A donor near a hard surface in a strong magnetic field

A unit charge sits at the origin, and the electron is kept to 0.5 < z by a hard wall, with no image forces. In effective atomic units the nonrelativistic electron has H = ½(p + A)² − 500 − 1/r, with A = 500(−y, x, 0), so B = 1000, and the lowest Landau level is at 0. In the 3D continuum, enclose E, the lowest level with L_z = −1.

Bounds, including those on constants and percentages, are rounded outwards (lower ones down, upper ones up), as are the least and greatest depths. Gaps and percentages come from the printed numbers.

Since 1/r ≤ 1/z, one-dimensional hydrogen gives E ≥ −1/2.

The Landau level n costs 1000n. Let Vₙ(z) be the attraction's element between levels 0 and n. A unit charge at the origin has V₀ = √500·[(1 − 2ζ²)g + 2ζ]/2, with ζ = √500·|z| and g = √π exp(ζ²) erfc ζ. That peaks at ½√(500π) ≤ 19.9, where (Vₙ/V₀)² = 1/8, 3/64 and 25/1024 for n = 1, 2, 3, and falls as 1/|z| − 0.002/|z|³. On n ≥ 1, a computed matrix norm gives 1/r ≤ 0.73n√B, so the attraction uses at most 0.73/√1000 ≤ 0.024 of those levels' cost. Completing the square on them puts E between the lowest levels of the 1D wells V₀ and
  W = V₀ + Y/0.976,  Y = Σ Vₙχₙ over all n ≥ 1.
Freezing z gives χₙ = Vₙ/(1000n), and Schur's test allows the smoothed χₙ = (1000n + ½p_z²)⁻¹Vₙ, taken on the whole line. The table's Y is summed from unrounded Vₙ.
z | axial attraction | V₀ | V₁ | V₂ | frozen Y | smoothed Y
0.5 | 2.00 | 1.98 | 0.0109 | 1.5e-4 | 1.2e-7 | 1.2e-7
0.515 | 1.94 | 1.93 | 0.0100 | 1.3e-4 | 1.0e-7 | 1.0e-7
0.53 | 1.89 | 1.87 | 0.00921 | 1.2e-4 | 8.5e-8 | 8.7e-8
0.56 | 1.79 | 1.77 | 0.00783 | 8.9e-5 | 6.1e-8 | 6.2e-8
0.62 | 1.61 | 1.60 | 0.00580 | 5.4e-5 | 3.4e-8 | 3.4e-8
0.8 | 1.25 | 1.25 | 0.00272 | 1.5e-5 | 7.4e-9 | 7.5e-9
1.7 | 0.588 | 0.588 | 2.87e-4 | 3.6e-7 | 8.2e-11 | 8.3e-11

The nodes of u″ = −q²u, q² = 2(depth + ε), count the levels below ε. Take ε = −0.281 with the frozen W's greatest depth in each step, and ε = −0.211 with V₀'s least. Start from u(0.5) = 0, and carry q and u′/u unrounded.
z | greatest | q | final u′/u | least | q | final u′/u
0.5 to 0.9 | 1.99 | 1.85 | 2.03 | 1.1 | 1.33 | 2.26
0.9 to 1.1 | 1.11 | 1.29 | 1.19 | 0.907 | 1.18 | 1.35
1.1 to 1.3 | 0.911 | 1.12 | 0.754 | 0.767 | 1.05 | 0.884
1.3 to 1.5 | 0.77 | 0.989 | 0.482 | 0.664 | 0.952 | 0.594
1.5 to 1.7 | 0.667 | 0.879 | 0.297 | 0.586 | 0.866 | 0.395
1.7 to 1.9 | 0.588 | 0.784 | 0.163 | 0.524 | 0.791 | 0.249
1.9 to 2.2 | 0.527 | 0.701 | 0.0130 | 0.454 | 0.697 | 0.0940
2.2 to 2.4 | 0.456 | 0.592 | −0.0572 | 0.416 | 0.640 | 0.0113
2.4 to 2.7 | 0.418 | 0.523 | −0.143 | 0.369 | 0.562 | −0.0841
2.7 to 3 | 0.371 | 0.424 | −0.206 | 0.332 | 0.492 | −0.161
3 to 3.4 | 0.334 | 0.326 | −0.271 | 0.293 | 0.405 | −0.243
3.4 to 3.9 | 0.295 | 0.167 | −0.330 | 0.256 | 0.300 | −0.329
3.9 to 4.6 | 0.258 | 0.214i | −0.386 | 0.217 | 0.110 | −0.439
4.6 to 5.7 | 0.218 | 0.355i | −0.426 | 0.175 | 0.268i | −0.681
Beyond 5.7 the depths 0.176 and 0 add a node if u′/u < −0.458 and −0.650. With 0 and 1 nodes, −0.281 ≤ E ≤ −0.211.

With fine steps, and χ₁ to χ_N smoothed and used in the trial f(z)(|0⟩ + Σχₙ|n⟩):
N | lower | upper | gap/binding | seconds
0 | −0.244315 | −0.244282 | 0.014% | 0.1
1 | −0.244315 | −0.244282 | 0.014% | 0.1
Relative gaps use the electron's binding energy at the best upper bound, 0.244282. The adiabatic approximation, which keeps V₀ alone, has its level between −0.244315 and −0.244282. So the fine steps account for a gap of at most 0.014%, and that approximation misses at most 0.014% of the binding. The binding energy is overstated 2.0 times by 1/r ≤ 1/z.

The adiabatic state has ⟨V₀⟩ ≈ 0.393, ⟨z⟩ ≈ 3.1 and √⟨z²⟩ ≈ 3.42 (uncertified), and rms distance from the axis √(4/1000) ≈ 0.0632.

Varying the wall's z:
wall's z | lower | upper
1 | −0.180312 | −0.180289
0 | −0.487014 | −0.486935
−0.2 | −1.92378 | −1.92339
−0.5 | −4.95762 | −4.95700
−1 | −5.60652 | −5.60592
−2 | −5.63864 | −5.63805